Counting the levels of SN²²⁺ under −11.52 at R = 2.5

An electron in ℝ³ has H = −½Δ − 16/r_A − 7/r_B in atomic units, with A and B fixed 2.5 apart. How many states, not counting spin, lie below E = −11.52?

Intervals for energies are rounded outwards (lower ends down, upper ends up). The percentage comes from the printed numbers.

The united atom, of charge 23, has n < 115/24 there, or 1 + 4 + 9 + 16 = 30 states. The classical phase space holds 22.6. None of this is a proof.

With ξ = (r_A+r_B)/2.5, η = (r_B−r_A)/2.5 and axial angular momentum ±m, 2r_Ar_B(H + 11.52) splits into
X = −∂(ξ²−1)∂ + m²/(ξ²−1) + 36(ξ²−1) − 57.5ξ and Y = −∂(1−η²)∂ + m²/(1−η²) + 36(1−η²) − 22.5η.
Its positive prefactor keeps the number of negative directions, so each pair of eigenvalues with αᵢ + βⱼ < 0 is one level under −11.52, whose united-atom name has l = j+m and n = i+l+1. On Laguerre and Legendre series X and Y are diagonal plus squares. Dropping all squares gives αᵢ ≥ 12(2i+m+1) − m²/4 − 43585/576 and βⱼ ≥ l(l+1) − 22.5. Keeping the squares among the first N and L coefficients raises these floors, and setting the other coefficients to zero gives ceilings. That brackets the number of levels at each m:
N | L | m=0 | m=1 | m=2 | m≥3 | states | time
0 | 0 | 0–27 | 0–19 | 0–12 | 0–10 | 0–109 | 1 ms
2 | 3 | 4–24 | 4–14 | 1–7 | 0–3 | 14–72 | 5 ms
3 | 5 | 9–18 | 4–9 | 1–4 | 0–1 | 19–46 | 6 ms
4 | 7 | 9–12 | 4–5 | 1–2 | 0 | 19–26 | 6 ms
5 | 9 | 9–10 | 5 | 1 | 0 | 21–22 | 8 ms
6 | 12 | 9 | 5 | 1 | 0 | 21 | 10 ms

Here are the eigenvalues, each certified to a unit in its last place, and the last β with which each α has a negative sum. All of them grow with m, so the first empty m ends the list.
m = 0: α = −50.1, −31.5, −8.2, 18.7, …; β = −9.7, 14.2, 31.0, 33.1, 43.0, 50.7, …. −50.1 pairs up to 43.0 (1sσ to 5gσ); −31.5 pairs up to 31.0 (2sσ to 4dσ); −8.2 pairs up to −9.7 (3sσ).
m = 1: α = −42.1, −20.9, 4.4, …; β = 3.3, 24.9, 38.3, 41.8, 51.4, …. −42.1 pairs up to 41.8 (2pπ to 5gπ); −20.9 pairs up to 3.3 (3pπ).
m = 2: α = −33.8, −10.2, …; β = 16.3, 35.6, …. −33.8 pairs up to 16.3 (3dδ).
m = 3: α = −25.1, …; β = 29.4, …. No sum is negative.
That makes exactly 9 + 2×(5 + 1) = 21 states.

Compared with the united atom, 5gπ and 5gσ have sunk below −11.52 while 4sσ, 4pσ, 4pπ, 4dπ, 4dδ, 4fδ and 4fφ have risen above −11.52. The last level in is 5gπ, in [−11.603, −11.602], and the first out is 6hσ, in [−11.274, −11.273]. Phase space was 7.6% too high.

At R = 1.25, X's last terms become 9(ξ²−1) − 28.75ξ, and Y's 9(1−η²) − 11.25η.
m = 0: α = −28.7, −20.8, −8.9, 6.1, …; β = −4.4, 7.4, 13.2, 17.7, 25.3, 35.0, …. −28.7 pairs up to 25.3 (1sσ to 5gσ); −20.8 pairs up to 17.7 (2sσ to 5fσ); −8.9 pairs up to 7.4 (3sσ, 4pσ).
m = 1: α = −26.60, −15.93, −2.25, …; β = 2.52, 12.34, 18.08, 25.43, 35.15, …. −26.60 pairs up to 25.43 (2pπ to 5gπ); −15.93 pairs up to 12.34 (3pπ, 4dπ).
m = 2: α = −23.9, −11.1, 4.2, …; β = 9.8, 18.4, 25.9, …. −23.9 pairs up to 18.4 (3dδ, 4fδ); −11.1 pairs up to 9.8 (4dδ).
m = 3: α = −20.8, −6.3, …; β = 17.7, 26.4, …. −20.8 pairs up to 17.7 (4fφ).
m = 4: α = −17.5, …; β = 26.7, …. No sum is negative.
That makes exactly 11 + 2×(6 + 3 + 1) = 31 states. From R = 2.5, the list gains 4fφ, 4fδ, 4dδ, 4dπ, 4pσ and 5fσ.

At R = 5, X's last terms become 144(ξ²−1) − 115ξ, and Y's 144(1−η²) − 45η.
m = 0: α = −95.1, −52.7, −5.9, 44.8, …; β = −20.1, 27.6, 65.9, 71.1, 104.8, …. −95.1 pairs up to 71.1 (1sσ to 4fσ); −52.7 pairs up to 27.6 (2sσ, 3pσ); −5.9 pairs up to −20.1 (3sσ).
m = 1: α = −75.1, −30.3, 18.5, …; β = 4.8, 50.5, 86.7, …. −75.1 pairs up to 50.5 (2pπ, 3dπ); −30.3 pairs up to 4.8 (3pπ).
m = 2: α = −54.8, −7.9, …; β = 29.7, 73.3, …. −54.8 pairs up to 29.7 (3dδ).
m = 3: α = −34.4, …; β = 54.7, …. No sum is negative.
That makes exactly 7 + 2×(3 + 1) = 15 states. From R = 2.5, the list loses 4fπ, 4dσ, 5gπ and 5gσ.